Moment hierarchy for the spin-1/2 XY model in a field on a partly diamond-decorated triakis triangular lattice, J = (1, 1, 1), h = 1.5

Spins 1/2 with Pauli matrices X, Y, Z sit on the infinite triakis triangular lattice with each bond of one kind replaced by a bonded pair of sites, each joined to both its ends. Its 2D cell has nine sites (A, B1 to B6, C1, C2), and B1(−1,1) is B1 shifted by (−1,1) cells. Each cell's 21 bonds form three symmetry classes:
class 1, J₁ = 1: A–B1, A–B1(−1,1), A–B2, A–B2(−1,1), A–B3, A–B3(0,−1), A–B4, A–B4(0,−1), A–B5, A–B5(1,0), A–B6, A–B6(1,0) (making a connected net)
class 2, J₂ = 1: B1–B2, B3–B4, B5–B6 (making dimers)
class 3, J₃ = 1: A–C1, A–C1(1,0), A–C1(0,1), A–C2, A–C2(−1,0), A–C2(0,−1) (original bonds, making a connected net)
H = Σ J (XᵢXⱼ + YᵢYⱼ) − h Σ Zᵢ counts each bond once, with h = 1.5. Bound the ground-state energy per site, e.

Bounds and proved ranges are rounded outwards (lower ends down, upper ends up). Gaps and percentages come from the printed numbers.

Let t₁, t₂, t₃ be the means of ⟨XX + YY⟩ over each class and m(A), m(B), m(C) those of ⟨Z⟩ over each letter's sites. Then e = (4/3)t₁ + (1/3)t₂ + (2/3)t₃ − (1/6)m(A) − m(B) − (1/3)m(C). Averaged over spin rotations about z, a bond has ⟨XX⟩ = ⟨YY⟩ = t/2. Squares give a first bound. Products are symmetrized, so that anticommuting strings cancel, and a string outside H is bounded by ±1.
Call A site 0 and B1, B2, B3, B4, B5, B6, B3(0,−1), B4(0,−1), B5(1,0), B6(1,0), B1(−1,1), B2(−1,1), C1, C2, C1(1,0), C1(0,1), C2(−1,0), C2(0,−1) sites 1 to 18, with T₁ = X₀X₁+X₀X₂+X₀X₃+X₀X₄+X₀X₅+X₀X₆+X₀X₇+X₀X₈+X₀X₉+X₀X₁₀+X₀X₁₁+X₀X₁₂+Y₀Y₁+Y₀Y₂+Y₀Y₃+Y₀Y₄+Y₀Y₅+Y₀Y₆+Y₀Y₇+Y₀Y₈+Y₀Y₉+Y₀Y₁₀+Y₀Y₁₁+Y₀Y₁₂, T₂ = X₀X₁₃+X₀X₁₄+X₀X₁₅+X₀X₁₆+X₀X₁₇+X₀X₁₈+Y₀Y₁₃+Y₀Y₁₄+Y₀Y₁₅+Y₀Y₁₆+Y₀Y₁₇+Y₀Y₁₈ and T₃ = Z₀. For V = −4.06 − 0.1 T₁ − 0.26 T₂ + T₃,
  0 ≤ V² = 16.4836 + 0.812 T₁ + 2.1112 T₂ − 8.12 T₃ + 0.01 T₁² + 0.052 T₁T₂ − 0.2 T₁T₃ + 0.0676 T₂² − 0.52 T₂T₃ + T₃².
On average T₁ = 12t₁, T₂ = 6t₃, T₃ = m(A), T₁² ≤ 288 + 12t₂, T₁T₂ ≤ 144, T₁T₃ = 0, T₂² ≤ 84, T₂T₃ = 0 and T₃² = 1, so 9.744 t₁ + 0.12 t₂ + 12.6672 t₃ − 8.12 m(A) ≥ −33.53.
Call B1 site 0 and A, A(1,−1), B2 sites 1 to 3, with T₁ = X₀X₁+X₀X₂+Y₀Y₁+Y₀Y₂, T₂ = X₀X₃+Y₀Y₃ and T₃ = Z₀. For V = −1.84 − 0.48 T₁ − 0.33 T₂ + T₃,
  0 ≤ V² = 3.3856 + 1.7664 T₁ + 1.2144 T₂ − 3.68 T₃ + 0.2304 T₁² + 0.3168 T₁T₂ − 0.96 T₁T₃ + 0.1089 T₂² − 0.66 T₂T₃ + T₃².
On average T₁ = 2t₁, T₂ = t₂, T₃ = m(B), T₁² ≤ 12, T₁T₂ = 2t₁, T₁T₃ = 0, T₂² ≤ 4, T₂T₃ = 0 and T₃² = 1, so 4.1664 t₁ + 1.2144 t₂ − 3.68 m(B) ≥ −7.586.
Call C1 site 0 and A, A(−1,0), A(0,−1) sites 1 to 3, with T₁ = X₀X₁+X₀X₂+X₀X₃+Y₀Y₁+Y₀Y₂+Y₀Y₃ and T₂ = Z₀. For V = −2.24 − 0.41 T₁ + T₂,
  0 ≤ V² = 5.0176 + 1.8368 T₁ − 4.48 T₂ + 0.1681 T₁² − 0.82 T₁T₂ + T₂².
On average T₁ = 3t₃, T₂ = m(C), T₁² ≤ 24, T₁T₂ = 0 and T₂² = 1, so 5.5104 t₃ − 4.48 m(C) ≥ −10.052.
Multiplying by 0.02053, 25/92 and 0.0738 and adding gives e ≥ −3.49163 + R, with the remainder R = 0.00112 t₁ + 0.00087 t₂ − 0.00006 t₃ + 0.00004 m(A) − 0.00271 m(C) (rounded away from zero). Since t₁ ≥ −2, t₂ ≥ −2, t₃ ≤ 2, m(A) ≥ −1 and m(C) ≤ 1, R ≥ −0.00685. So e ≥ −3.4985.

Any state bounds e from above. These repeat a unit along the given cell vectors, perhaps with commuting or disjoint gates on top, so that interval arithmetic can evaluate them on the infinite lattice.
optimized unit | repeated by | e ≤
nine unentangled spins | (1,0) (0,1) | −2.2408
nine spins with 21 commuting gates exp(−iθSᶻSᶻ), one a bond, in local axes | (1,0) (0,1) | −2.3032
one 16-site and one 11-site cluster | (1,0) (1,−3) | −2.2783
one 16-site and one 11-site cluster joined by three 4-site gates | (1,0) (1,−3) | −2.2899

The matrix ⟨P†Q⟩ over any list of operators is positive semidefinite in every state. A ground state averaged over symmetries keeps its energy, so entries can be equated under translations and 24 point operations, and many vanish or coincide by spin symmetries and time reversal. Optimizing over the remaining entries, or moments, is a semidefinite program, whose dual certificate is verified in interval arithmetic. Lists are centred on A, B1 and C1, with 1 included, and reach is the sum of an operator's sites' distances from the centre, in bonds. For example, with A, B1, C1, B2 as sites 0 to 3, the matrix's real part includes
P \ Q | X₀ | X₁ | X₂ | iZ₀Y₂ | iZ₀Y₃
X₀ | 1 | (1/2)t₁ | (1/2)t₃ | (1/2)t₃ | (1/2)t₁
X₁ | (1/2)t₁ | 1 | ⟨X₁X₂⟩ | 0 | 0
X₂ | (1/2)t₃ | ⟨X₁X₂⟩ | 1 | −⟨Z₀Z₂⟩ | 0
iZ₀Y₂ | (1/2)t₃ | 0 | −⟨Z₀Z₂⟩ | 1 | ⟨X₁X₂⟩
iZ₀Y₃ | (1/2)t₁ | 0 | 0 | ⟨X₁X₂⟩ | 1

rung | operators added (how many at each centre) | moments | e ≥ | relative gap to −2.3032 | seconds
1 | X, Y, Z to reach 1 (57+12+12); H's own bond strings to reach 1 (36+6+6) | 54 | −2.5461 | 11% | 0.1
2 | X, Y, Z to reach 3 (273+126+165); H's own bond strings to reach 4 (96+94+138) | 550 | −2.5430 | 10% | 3
3 | other Pauli strings on bonds to reach 2 (168+35+21) | 961 | −2.3696 | 2.9% | 5
4 | H's own bond strings to reach 5 (264+170+228); other Pauli strings on bonds to reach 4 (336+329+483) | 2241 | −2.3594 | 2.4% | 38

Starting from rung 3's −2.3696, each group of operators is either dropped or extended by one shell, and the extensions' gains were used to choose rung 4:
operators | e ≥ if dropped | next reach (how many) | moments | e ≥ if extended
X, Y, Z | −2.4045 | 4 (309+372+435) | 1297 | −2.3685
H's own bond strings | −2.3721 | 5 (264+170+228) | 1386 | −2.3684
other Pauli strings on bonds | −2.5430 | 3 (336+259+378) | 1640 | −2.3603
Dropping other Pauli strings on bonds costs most, 0.1734 or 261% of that rung's gap. Of the extensions that were run, that of other Pauli strings on bonds gains most, 0.0093 or 14% of that rung's gap.

Rung 4 raises the −3.4985 worked out above to −2.3594, with a separate certificate that isn't printed. So −2.3594 ≤ e ≤ −2.3032, which is 0.0624 to 0.1186 below the unentangled state's −2.2408. Minimizing and maximizing a mean under rung 3 and e ≤ −2.3032 bounds it too.
symmetry-averaged mean | rung 4, uncertified | best trial state | proved range
t₁ | −0.716 | −0.693 | −0.911 to −0.483
t₂ | 0.397 | 0.414 | 0.089 to 0.698
t₃ | −0.947 | −0.918 | not run
m(A) | 0.036 | 0.054 | not run
m(B) | 0.751 | 0.746 | not run
m(C) | 0.447 | 0.454 | 0.041 to 0.785
XX on A–A(1,0) (2 steps) | 0.474 | not run | 0.290 to 0.601
XX on A–B1(−1,0) (3 steps) | −0.318 | not run | −0.439 to −0.153
XX on A–C1(1,1) (3 steps) | −0.439 | not run | −0.577 to −0.223
XX on A–A(1,1) (4 steps) | 0.460 | not run | not run
XX on A–A(2,0) (4 steps) | 0.467 | not run | not run

At other values of h, rung 3 and a state with commuting gates, its repeating unit and angles chosen afresh for each row, give these bounds, beside some of the rung's uncertified means:
h | e ≥ | e ≤ | relative gap | m(A) | m(B) | m(C) | XX on A–A(1,0)
0 | −1.8295 | −1.7547 | 4.3% | 0.00 | 0.00 | 0.00 | 0.46
0.5 | −1.9012 | −1.8304 | 3.9% | 0.002 | 0.36 | 0.18 | 0.46
1 | −2.0940 | −2.0285 | 3.2% | 0.02 | 0.61 | 0.32 | 0.47
2 | −2.6939 | −2.6258 | 2.6% | 0.07 | 0.83 | 0.56 | 0.48
2.5 | −3.0499 | −2.9812 | 2.3% | 0.11 | 0.87 | 0.66 | 0.48
3.5 | −3.8273 | −3.7585 | 1.8% | 0.23 | 0.92 | 0.78 | 0.49